Temple's inequality for the spin-1/2 XXZ model on an open chain of five sites

The bonds ⟨ij⟩ are 1–2, 2–3, 3–4, 4–5. H = Σ J [SᵢˣSⱼˣ + SᵢʸSⱼʸ + Δ SᵢᶻSⱼᶻ], in the sector whose total Sᶻ is N below its maximum. Enclose the lowest eigenvalue E₀ for
  (a) N = 2; J = 4; Δ = 4
  (b) N = 2; J = 4; Δ = 1
  (c) N = 2; J = 4; Δ = 3

Bounds on energies and overlaps are rounded outwards (lower ones down, upper ones up). Percentages come from the rounded numbers as printed.

(a) Turn sites 2 and 4 by π about z, which reverses the sign of the transverse terms (Marshall). No off-diagonal element is positive, so by Perron–Frobenius some ground state is nonnegative and has every symmetry. Up to the site permutation (1 5)(2 4), the amplitudes (with their weights) are ψ₁ on ↓↓↑↑↑ (2), ψ₂ on ↓↑↓↑↑ (2), ψ₃ on ↓↑↑↓↑ (2), ψ₄ on ↓↑↑↑↓ (1), ψ₅ on ↑↓↓↑↑ (2), ψ₆ on ↑↓↑↓↑ (1). The weight w counts the configurations that share an amplitude. H is symmetric for the squared norm Σ wψ², and ⟨H⟩ = Σ wψ(Hψ)/Σ wψ². On the amplitudes, H acts as
  (Hψ)₁ = 8ψ₁ − 2ψ₂
  (Hψ)₂ = −2ψ₁ − 8ψ₂ − 2ψ₃ − 2ψ₅
  (Hψ)₃ = −2ψ₂ − 8ψ₃ − 2ψ₄ − 2ψ₆
  (Hψ)₄ = −4ψ₃
  (Hψ)₅ = −2ψ₂ − 2ψ₆
  (Hψ)₆ = −4ψ₃ − 4ψ₅ − 16ψ₆

Delete row and column 6. What is left maps (1, 5, 5, 2, 1) to (−2, −54, −54, −20, −10), so none of its levels is below the smallest entry-by-entry ratio of the second vector to the first (Barta). By interlacing, the second level of these equations is at least β = −54/5. Then ⟨(H − E₀)(H − β)⟩ ≥ 0 gives E₀ ≥ ⟨H⟩ − σ²/(β − ⟨H⟩), for a state of variance σ² with ⟨H⟩ < β (Temple), while E₀ ≤ ⟨H⟩.

ψ = (0, 0, 1, 0, 0, 4) has Hψ = (0, −2, −16, −4, −8, −68), and
  ⟨ψ|ψ⟩ = 2 + 16 = 18
  ⟨ψ|Hψ⟩ = −32 − 272 = −304
  ⟨Hψ|Hψ⟩ = 8 + 512 + 16 + 128 + 4624 = 5288
So ⟨H⟩ = −304/18 = −152/9 ≤ −16.8888 and σ² = 5288/18 − (304/18)² ≈ 8.5432. In terms of the three sums, Temple's bound is (β⟨ψ|Hψ⟩ − ⟨Hψ|Hψ⟩)/(β⟨ψ|ψ⟩ − ⟨ψ|Hψ⟩), so E₀ ≥ [−(54/5)·(−304) − 5288]/[−(54/5)·18 + 304] = −2506/137 ≥ −18.2920.

ψ = (0, 1, 4, 1, 2, 16) has Hψ = (−2, −20, −68, −16, −34, −280), and
  ⟨ψ|ψ⟩ = 2 + 32 + 1 + 8 + 256 = 299
  ⟨ψ|Hψ⟩ = −40 − 544 − 16 − 136 − 4480 = −5216
  ⟨Hψ|Hψ⟩ = 8 + 800 + 9248 + 256 + 2312 + 78400 = 91024
So ⟨H⟩ = −5216/299 ≤ −17.4448 and σ² = 91024/299 − (5216/299)² ≈ 0.1065. Then E₀ ≥ [−(54/5)·(−5216) − 91024]/[−(54/5)·299 + 5216] ≥ −17.4609. This state's squared overlap with the ground state is at least (β − ⟨H⟩)/(β − E₀) (Eckart), and so by the lower bound at least 0.997.

Hence −17.4609 ≤ E₀ ≤ −17.4448, a gap of 1.1% of the trial energy's depth below the best unsymmetrized configuration (at −16). Numerically (uncertified) E₀ ≈ −17.4531, so the upper bound has 52% of the slack.

(b) Now
  (Hψ)₁ = 2ψ₁ − 2ψ₂
  (Hψ)₂ = −2ψ₁ − 2ψ₂ − 2ψ₃ − 2ψ₅
  (Hψ)₃ = −2ψ₂ − 2ψ₃ − 2ψ₄ − 2ψ₆
  (Hψ)₄ = −4ψ₃
  (Hψ)₅ = −2ψ₂ − 2ψ₆
  (Hψ)₆ = −4ψ₃ − 4ψ₅ − 4ψ₆

Delete row and column 6. What is left maps (2, 5, 5, 4, 2) to (−6, −28, −28, −20, −10), so β = −28/5.

ψ = (0, 1, 2, 1, 1, 3) has Hψ = (−2, −8, −14, −8, −8, −24), and
  ⟨ψ|ψ⟩ = 2 + 8 + 1 + 2 + 9 = 22
  ⟨ψ|Hψ⟩ = −16 − 56 − 8 − 16 − 72 = −168
  ⟨Hψ|Hψ⟩ = 8 + 128 + 392 + 64 + 128 + 576 = 1296
So ⟨H⟩ = −168/22 = −84/11 ≤ −7.6363 and σ² = 1296/22 − (168/22)² ≈ 0.5950. Then E₀ ≥ [−(28/5)·(−168) − 1296]/[−(28/5)·22 + 168] = −111/14 ≥ −7.9286.

ψ = (1, 5, 8, 4, 5, 14) has Hψ = (−8, −38, −62, −32, −38, −108), and
  ⟨ψ|ψ⟩ = 2 + 50 + 128 + 16 + 50 + 196 = 442
  ⟨ψ|Hψ⟩ = −16 − 380 − 992 − 128 − 380 − 1512 = −3408
  ⟨Hψ|Hψ⟩ = 128 + 2888 + 7688 + 1024 + 2888 + 11664 = 26280
So ⟨H⟩ = −3408/442 = −1704/221 ≤ −7.7104 and σ² = 26280/442 − (3408/442)² ≈ 0.0066. Then E₀ ≥ [−(28/5)·(−3408) − 26280]/[−(28/5)·442 + 3408] = −4497/583 ≥ −7.7136. This state's squared overlap with the ground state is at least 0.998.

Hence −7.7136 ≤ E₀ ≤ −7.7104, a gap of 0.086% of the trial energy's depth below the best unsymmetrized configuration (at −4). Numerically E₀ ≈ −7.71155, so the lower bound has 64% of the slack.

(c) Now
  (Hψ)₁ = 6ψ₁ − 2ψ₂
  (Hψ)₂ = −2ψ₁ − 6ψ₂ − 2ψ₃ − 2ψ₅
  (Hψ)₃ = −2ψ₂ − 6ψ₃ − 2ψ₄ − 2ψ₆
  (Hψ)₄ = −4ψ₃
  (Hψ)₅ = −2ψ₂ − 2ψ₆
  (Hψ)₆ = −4ψ₃ − 4ψ₅ − 12ψ₆

Delete row and column 6. What is left maps (1, 4, 4, 2, 1) to (−2, −36, −36, −16, −8), so β = −9.

ψ = (0, 0, 1, 0, 1, 4) has Hψ = (0, −4, −14, −4, −8, −56), and
  ⟨ψ|ψ⟩ = 2 + 2 + 16 = 20
  ⟨ψ|Hψ⟩ = −28 − 16 − 224 = −268
  ⟨Hψ|Hψ⟩ = 32 + 392 + 16 + 128 + 3136 = 3704
So ⟨H⟩ = −268/20 = −67/5 = −13.4 and σ² = 3704/20 − (268/20)² = 5.64. Then E₀ ≥ [−9·(−268) − 3704]/[−9·20 + 268] = −323/22 ≥ −14.6819.

ψ = (0, 2, 4, 1, 2, 13) has Hψ = (−4, −24, −56, −16, −30, −180), and
  ⟨ψ|ψ⟩ = 8 + 32 + 1 + 8 + 169 = 218
  ⟨ψ|Hψ⟩ = −96 − 448 − 16 − 120 − 2340 = −3020
  ⟨Hψ|Hψ⟩ = 32 + 1152 + 6272 + 256 + 1800 + 32400 = 41912
So ⟨H⟩ = −3020/218 = −1510/109 ≤ −13.8532 and σ² = 41912/218 − (3020/218)² ≈ 0.3454. Then E₀ ≥ [−9·(−3020) − 41912]/[−9·218 + 3020] = −7366/529 ≥ −13.9244. This state's squared overlap with the ground state is at least 0.985.

Hence −13.9244 ≤ E₀ ≤ −13.8532, a gap of 3.8% of the trial energy's depth below the best unsymmetrized configuration (at −12). Numerically E₀ ≈ −13.8768, so the lower bound has 67% of the slack.